A wire network of four cells at flux 2/5 per square

· 1 2 3
1 1 1 ·
4 1 1 ·

Equal digits mark the unit squares of one cell, and thin wires follow the cells' outlines. With f = 2/5 flux quanta per square, bound the lowest eigenvalue λ of (−i d/ds − a)², where a is the vector potential along a wire and junctions are Kirchhoff. In a superconductor, λ sets the Little–Parks shift of Tc.

Bounds are rounded outwards (lower ones down, upper ones up). Percentages come from the printed bounds.

From the picture's lower left corner, the junctions are at A(2, 3), B(3, 3), C(3, 2), D(0, 1), E(1, 0). A ring of length P whose flux is δ from an integer costs at least (2πδ/P)². Share out each wire's kinetic energy among rings:

cells enclosed | wires | P | flux | level | share | share×level ≥
1 | AC AD CE DE | 12 | 12/5 | π²/225 | 3/4 | 0.0328
2 | AB AC BC | 4 | 2/5 | π²/25 | 1/4 | 0.0986
3 | BC BC′ | 4 | 2/5 | π²/25 | 1/4 | 0.0986
4 | DE DE′ | 4 | 2/5 | π²/25 | 1/4 | 0.0986
1, 2, 3, 4 | AB AD BC′ CE DE′ | 14 | 18/5 | 4π²/1225 | 1/4 | 0.0080

No wire's shares may exceed 1 in all, and each wire collects share×level from every ring through it. The phase θ is for later.

wire | cells beside it | ℓ | θ = 2πf∫x dy | share used | cost per probability
AB | 2 | 1 | 0 | 1/2 | 0.0986 + 0.0080 = 0.1066
AC | 1, 2 | 2 | −8π/5 | 1 | 0.0328 + 0.0986 = 0.1314
AD | 1 | 4 | −4π/5 | 1 | 0.0328 + 0.0080 = 0.0408
BC | 2, 3 | 1 | −12π/5 | 1/2 | 0.0986 + 0.0986 = 0.1972
BC′ | 3 | 3 | −16π/5 | 1/2 | 0.0986 + 0.0080 = 0.1066
CE | 1 | 4 | −24π/5 | 1 | 0.0328 + 0.0080 = 0.0408
DE | 1, 4 | 2 | −4π/5 | 1 | 0.0328 + 0.0986 = 0.1314
DE′ | 4 | 2 | 0 | 1/2 | 0.0986 + 0.0080 = 0.1066

The cheapest wire bounds the whole, so λ ≥ 0.0408, set by AD and CE. From above, London's trial state has constant modulus. If its phase winds (3, 0, 0, 0) times around the cells, its loop currents 2πj obey Kirchhoff's equations, with lengths as resistances and winding − flux as the source:

12j₁ − 2j₂ − 2j₄ = 3 − 12/5
−2j₁ + 4j₂ − j₃ = −2/5
−j₂ + 4j₃ = −2/5
−2j₁ + 4j₄ = −2/5

Thus j ≈ (0.013423, −0.126174, −0.131544, −0.093289), and Σj×(right side) ≈ 0.14846. Times 4π², over the total length 19, this gives λ ≤ 0.3085. The windings (3, 0, 1, 0) give the next-lowest value, 0.3197.

Solving on each wire gives an exact count. The levels below k² number Σ⌊kℓ/π⌋ plus the negative pivots of the Hermitian matrix with diagonal Σ cot kℓ and off-diagonals −Σexp(iθ)/sin kℓ.

Here every kℓ is below π, so only the pivots count.

k | pivots, A to E | count
0.448 | 2.66, 2.39, 2.13, 0.586, 0.00086 | 0
0.4481 | 2.65, 2.38, 2.13, 0.584, −0.0030 | 1

The count gives 0.200704 ≤ λ ≤ 0.200794. The rings reach 20% of that upper bound, and London's exceeds it by 54%.

The three methods at this and other fields:

flux f | rings' bound, best shares | λ | London's bound | windings
1/12 | 0.0252 | 0.0464 to 0.0465 | 0.0472 | (1, 0, 0, 0)
1/6 | 0.0306 | 0.0562 to 0.0563 | 0.0609 | (1, 0, 0, 0)
1/4 | 0.0518 | 0.107 to 0.108 | 0.129 | (2, 0, 0, 0)
1/3 | 0.0304 | 0.165 to 0.166 | 0.244 | (2, 0, 0, 0)
2/5 | 0.0427 | 0.200704 to 0.200794 | 0.309 | (3, 0, 0, 0)
5/12 | 0.0632 | 0.202 to 0.203 | 0.313 | (3, 0, 1, 0)
1/2 | 0.0685 | 0.218 to 0.219 | 0.339 | (3, 0, 1, 1)